A one-particle bond with moving nuclei: masses 150, 30 and 1 and charges 1/2, 1/2 and −1

In the 3D continuum (ħ = 1), three particles with masses 150, 30 and 1 and charges 1/2, 1/2 and −1 have
H = p₁²/300 + p₂²/60 + p₃²/2 + 1/(4r₁₂) − 1/(2r₁₃) − 1/(2r₂₃).
E is the bottom of the spectrum at zero total momentum.

Final and intermediate bounds are rounded outwards (lower ones down, upper ones up) unless uncertified, with their coefficients and those of P rounded in the safe direction. The gap comes from the printed bounds.

1. Trial states. Any state's mean energy bounds E from above. With R = r₁₂, take ψ² = Rⁿ exp(−r₁₃ − r₂₃ − (b − 1)R). Integrating out particle 3 leaves R the weight (3 + 3R + R²)Rⁿ⁺²e^(−bR), and a factor 1/r₁₃ replaces the bracket by 3 + 3R. Below, the integrals are in units of n!/bⁿ⁺¹. By parts, ψ = e^(−F) has ⟨pᵢ²⟩ = ⟨∇ᵢ²F⟩/2. With ⟨1/r₂₃⟩ = ⟨1/r₁₃⟩, that gives ⟨p₃²⟩ = ⟨1/r₁₃⟩ and ⟨p₁²⟩ = ⟨p₂²⟩ = ⟨2/r₁₃ + 2(b − 1)/R − n/R²⟩/4. The kinetic energy is T = 0.51⟨1/r₁₃⟩ + (2(b − 1)⟨1/R⟩ − n⟨1/R²⟩)/200, and the net attraction is V = ⟨1/r₁₃⟩ − (1/4)⟨1/R⟩. The best dilation gives −V²/(4T). A scan up to n = 24 suggests the last of these:
n = 0, b = 1.7: the norm is 6/1.7² + 18/1.7³ + 24/1.7⁴ ≈ 8.61340, and ⟨1/r₁₃⟩ ≈ (6/1.7² + 18/1.7³)/8.61340 ≈ 0.66639 and ⟨1/R⟩ ≈ (3/1.7 + 6/1.7² + 6/1.7³)/8.61340 ≈ 0.58770.
So T ≤ 0.34398, V ≥ 0.51946 and E ≤ −0.51946²/(4·0.34398) ≤ −0.19611.
n = 2, b = 2.9: the norm is 36/2.9² + 180/2.9³ + 360/2.9⁴ ≈ 16.7509, and ⟨1/r₁₃⟩ ≈ (36/2.9² + 180/2.9³)/16.7509 ≈ 0.69614, ⟨1/R⟩ ≈ (9/2.9 + 36/2.9² + 60/2.9³)/16.7509 ≈ 0.58768 and ⟨1/R²⟩ ≈ (3 + 9/2.9 + 12/2.9²)/16.7509 ≈ 0.44955.
So T ≤ 0.36171, V ≥ 0.54922 and E ≤ −0.54922²/(4·0.36171) ≤ −0.20848.
n = 7, b = 5.6: the norm is 216/5.6² + 2160/5.6³ + 7920/5.6⁴ ≈ 27.2406, and ⟨1/r₁₃⟩ ≈ (216/5.6² + 2160/5.6³)/27.2406 ≈ 0.70436, ⟨1/R⟩ ≈ (24/5.6 + 216/5.6² + 720/5.6³)/27.2406 ≈ 0.56068 and ⟨1/R²⟩ ≈ (3 + 24/5.6 + 72/5.6²)/27.2406 ≈ 0.35174.
So T ≤ 0.37271, V ≥ 0.56419 and E ≤ −0.56419²/(4·0.37271) ≤ −0.21351.

2. Fixed nuclei, from below. Dropping p₁² and p₂² can only lower E (Brattsev and Epstein). With r₁ and r₂ for r₁₃ and r₂₃, in units of length 2, E is at least 1/4 times the least value of ε + 0.5/R, where ε is the lowest level of h = −∇²/2 − 1/r₁ − 1/r₂ with centres R apart. Put ξ = (r₁ + r₂)/R, η = (r₂ − r₁)/R, x = η² and ψ = (ξ + c)^σ·e^(−pξ)P(x), with σ = 2R/(2p) − 1. Then hψ/ψ + 2p²/R² = (GP/P − f)/(2r₁r₂), where y = 1/(ξ + c),
f = σ[2pc + σ + 1 − 2(p(c² − 1) + cσ)y + (σ − 1)(c² − 1)y²] and GP = (1 − x)(p²P − 2P′ − 4xP″) + 4xP′.
By Barta's inequality, P > 0 and GP ≥ P·max f prove that h is at least −2p²/R². P comes from the power series, and a polynomial is nonnegative on [0, 1] if its coefficients' running sums are.
R = 0.84, p = 0.738: σ = 1.68/1.476 − 1 ≈ 0.13821, and c = 0.93 gives f ≤ 0.3471 − 0.0079y + 0.0161y² ≤ 0.3474 for 0 < y ≤ 1/1.93. P = 1 + 0.098x has GP − 0.3474P = 0.001244 + 0.062685912x − 0.053375112x² ≥ 0. So R²ε ≥ −1.089288.
R = 1.3, p = 1.07: σ = 2.6/2.14 − 1 ≈ 0.21495, and c = 0.9 gives f ≤ 0.676 + 0.005y + 0.033y² ≤ 0.688 for 0 < y ≤ 1/1.9. P = 1 + 0.22x has GP − 0.688P = 0.0169 + 0.275618x − 0.251878x² ≥ 0. So R²ε ≥ −2.2898.
R = 2.3, p = 1.66: σ = 4.6/3.32 − 1 ≈ 0.38554, and c = 0.9 gives f ≤ 1.687 − 0.024y + 0.046y² ≤ 1.688 for 0 < y ≤ 1/1.9. P = 1 + 0.53x + 0.08x² has GP − 1.688P = 0.0076 + 0.030228x + 0.22494x² − 0.220448x³ ≥ 0. So R²ε ≥ −5.5112.

3. Between those distances. R²ε is concave, since in units of R the operator R²h is linear in R. So it lies above its chords, and for U = ε + 0.5/R:
R ≤ 0.50: the united atom gives R²ε ≥ −2R², and U ≥ −1.
0.50 to 0.84: R²ε ≥ 0.367 − 1.734R, so U ≥ 0.367/R² − 1.234/R ≥ −1.038, with the minimum at R ≈ 0.595.
0.84 to 1.3: R²ε ≥ 1.103 − 2.610R, so U ≥ 1.103/R² − 2.11/R ≥ −1.010, with the minimum at R ≈ 1.05.
1.3 to 2.3: R²ε ≥ 1.898 − 3.222R, so U ≥ 1.898/R² − 2.722/R ≥ −0.976, with the minimum at R ≈ 1.39.
R ≥ 2.3: ε rises with R (Lieb and Simon), so U ≥ −5.5112/2.3² ≥ −1.042.
So E ≥ −(1/4)·1.042 = −0.2605.

Result: −0.2605 ≤ E ≤ −0.21351. The gap is 22.0% of the trial state's total binding, 0.21351. The continuum starts with the atom of particles 1 and 3, at −(150/151)·(1/2)²/2 = −75/604. So the system is bound by at least 0.08933, against 0.07193 from n = 0. The exact fixed-nucleus curve, which guided each R and p, would give −0.238 as the lower bound (uncertified).